Free energy of the Ising ferromagnet on the simple cubic lattice with two types of bond

The infinite simple cubic lattice has sites A and B in each cell (x,y,z). With a bare letter meaning cell 0, the bonds of type 1 are the translates of A–A(0,1,0), A–A(0,0,1), A–B, B–B(0,1,0) and B–B(0,0,1); those of type 2 are the translates of A–B(−1,0,0). Each site has a spin + or −, and δᵢⱼ is 1 for equal spins and 0 otherwise. The Boltzmann weight has a factor (11/10)^δᵢⱼ for each bond of type 1 and 8^δᵢⱼ for each bond of type 2. Up to a shift of the energy's zero, that is H = −ΣJσᵢσⱼ with βJ₁ = 0.048 and βJ₂ = 1.040. Z sums these weights on a box of N sites with free boundaries. Bound p = lim (ln Z)/N, which is −βf per site.

Bounds are rounded outwards (lower ones down, upper ones up). Gaps and percentages come from the printed numbers.

Give the states +, − independent probabilities (6/7, 1/7) on every site. By Gibbs–Bogoliubov, p is at least any state's entropy plus its mean log weight, here 0.4101 + (185/98) ln(11/10) + (37/98) ln 8, so p ≥ 1.3751.

Order the sites by z, then y, then x, then letter, and write the weight as a product of one factor W per site, which depends on that site and on a few earlier ones, its shield. Summing over the last site turns its W into a number R(shield), and so on backwards, so each site multiplies Z by between min R and max R. Moving a positive factor from some sites in one W to their translates in another leaves p unchanged, and can make R more even. Each site is numbered 0, and its shield 1, 2, … is the first k of its list.
A: B(−1,0,0), A(0,−1,0), A(0,0,−1), B(0,−1,0), A(0,1,−1), B(0,0,−1), A(1,−1,0), B(−1,1,−1), A(1,0,−1), B(0,1,−1), A(1,1,−1), A(0,2,−1), A(−1,0,0)
B: A, B(0,−1,0), B(0,0,−1), A(1,−1,0), A(1,0,−1), B(0,1,−1), A(1,1,−1), B(1,−1,0), B(1,0,−1), A(2,−1,0), A(2,0,−1), B(0,2,−1), A(1,2,−1)
Shield states are listed up to reversing all spins.

With nothing moved, only the sites that interact with site 0 matter.
A: W = (11/10)^(δ₀₂ + δ₀₃) · 8^δ₀₁, so R(+++) = 242/25 + 1 = 267/25, R(++−) = R(+−+) = 44/5 + 11/10 = 99/10, R(+−−) = 8 + 121/100 = 921/100.
B: W = (11/10)^(δ₀₁ + δ₀₂ + δ₀₃), so R(+++) = 1.331 + 1 = 2.331, R(++−) = R(+−+) = R(+−−) = 1.210 + 1.100 = 2.310.
Hence, rounding outwards, 921/100 × 2.310 ≤ e^(2p) ≤ 267/25 × 2.331, and 1.528 ≤ p ≤ 1.608.

At k = 4, move factors from 1,2 of A to 0,4 of B.
A: W = (11/10)^(δ₀₂ + δ₀₃) · 8^δ₀₁ · (12/13)^δ₁₂, so R(++++) = R(+++−) = 2904/325 + 12/13 = 3204/325, R(++−+) = R(++−−) = 528/65 + 66/65 = 594/65, R(+−++) = R(+−+−) = 44/5 + 11/10 = 99/10, R(+−−+) = R(+−−−) = 8 + 121/100 = 921/100.
B: W = (11/10)^(δ₀₁ + δ₀₂ + δ₀₃) · (13/12)^δ₀₄, so R(++++) = 1.442 + 1 = 2.442, R(+++−) = 1.331 + 1.083 = 2.414, R(++−+) = R(+−++) = R(+−−−) = 1.311 + 1.100 = 2.411, R(++−−) = R(+−+−) = R(+−−+) = 1.210 + 1.192 = 2.402.
Hence, rounding outwards, 594/65 × 2.401 ≤ e^(2p) ≤ 99/10 × 2.442, and 1.544 ≤ p ≤ 1.593.

At k = 5, move factors from 1,2 of A to 0,4 of B and 1,3 of A to 0,5 of B.
A: W = (11/10)^(δ₀₂ + δ₀₃) · 8^δ₀₁ · (13/14)^(δ₁₂ + δ₁₃), so R(+++++) = R(++++−) = R(+++−+) = R(+++−−) = 8.347 + 0.862 = 9.209, R(+−−++) = R(+−−+−) = R(+−−−+) = R(+−−−−) = 8.000 + 1.210 = 9.210, and otherwise R = 9.193.
B: W = (11/10)^(δ₀₁ + δ₀₂ + δ₀₃) · (14/13)^(δ₀₄ + δ₀₅), so R(+++++) = 1.544 + 1 = 2.544, R(++++−) = R(+++−+) = 1.433 + 1.077 = 2.510, R(+++−−) = 1.331 + 1.160 = 2.491, R(++−++) = R(+−+++) = R(+−−−−) = 1.403 + 1.100 = 2.503, R(++−−−) = R(+−+−−) = R(+−−++) = 1.210 + 1.276 = 2.486, and otherwise R = 2.488.
Hence, rounding outwards, 9.192 × 2.485 ≤ e^(2p) ≤ 9.210 × 2.544, and 1.564 ≤ p ≤ 1.578.

Next, arbitrary moved factors are optimized for each side separately, the lower one by a local search. The upper bound is then the Markov entropy decomposition, which replaces the entropy per site by that of a site given its shield. Gaps are relative to Δ = p − 1.3321, the gain over uniformly random states, which is 0.237 at the midpoint of the best bounds.
k | shield states | p ≥ | p ≤ | gap/Δ | time
3 | 8 | 1.535 | 1.608 | 31% | 0.1 s
4 | 16 | 1.548 | 1.591 | 18% | 0.2 s
5 | 32 | 1.564 | 1.576 | 5.1% | 0.3 s
6 | 64 | 1.5663 | 1.5716 | 2.2% | 0.2 s
7 | 128 | 1.5665 | 1.5712 | 2.0% | 0.5 s
9 | 512 | 1.5677 | 1.5695 | 0.76% | 1 s
11 | 2,048 | 1.5680 | 1.5692 | 0.51% | 4 s
13 | 8,192 | 1.56814 | 1.56906 | 0.39% | 45 s

Adding A(0,1,−1) for A and A(1,0,−1) for B at k = 5 divides the gap by 3.6, while adding A(1,−1,0) for A and A(1,1,−1) for B at k = 7 removes 11% of it. The Bethe approximation, 1.56716, lies 0.41% of Δ below the best lower bound. At k = 9, the upper bound is 1.608 with nothing moved, no better with one-site factors and 1.5695 with pairs, as with all factors.

The local distribution that attains the k = 13 upper bound has, uncertified, ⟨δᵢⱼ⟩ = 0.542 on type 1 and ⟨δᵢⱼ⟩ = 0.891 on type 2, against 0.755 and 0.755 in the product state. With the weight 8^(δᵢⱼ) changed to w^(δᵢⱼ), w = 80/11 gives p ≤ 1.52684 and w = 44/5 gives p ≤ 1.61172. As p is convex in ln w, with slope (1/2)⟨δᵢⱼ⟩ on type 2, chords to p ≥ 1.56814 prove 0.866 ≤ ⟨δᵢⱼ⟩ ≤ 0.915, averaged over bonds of type 2.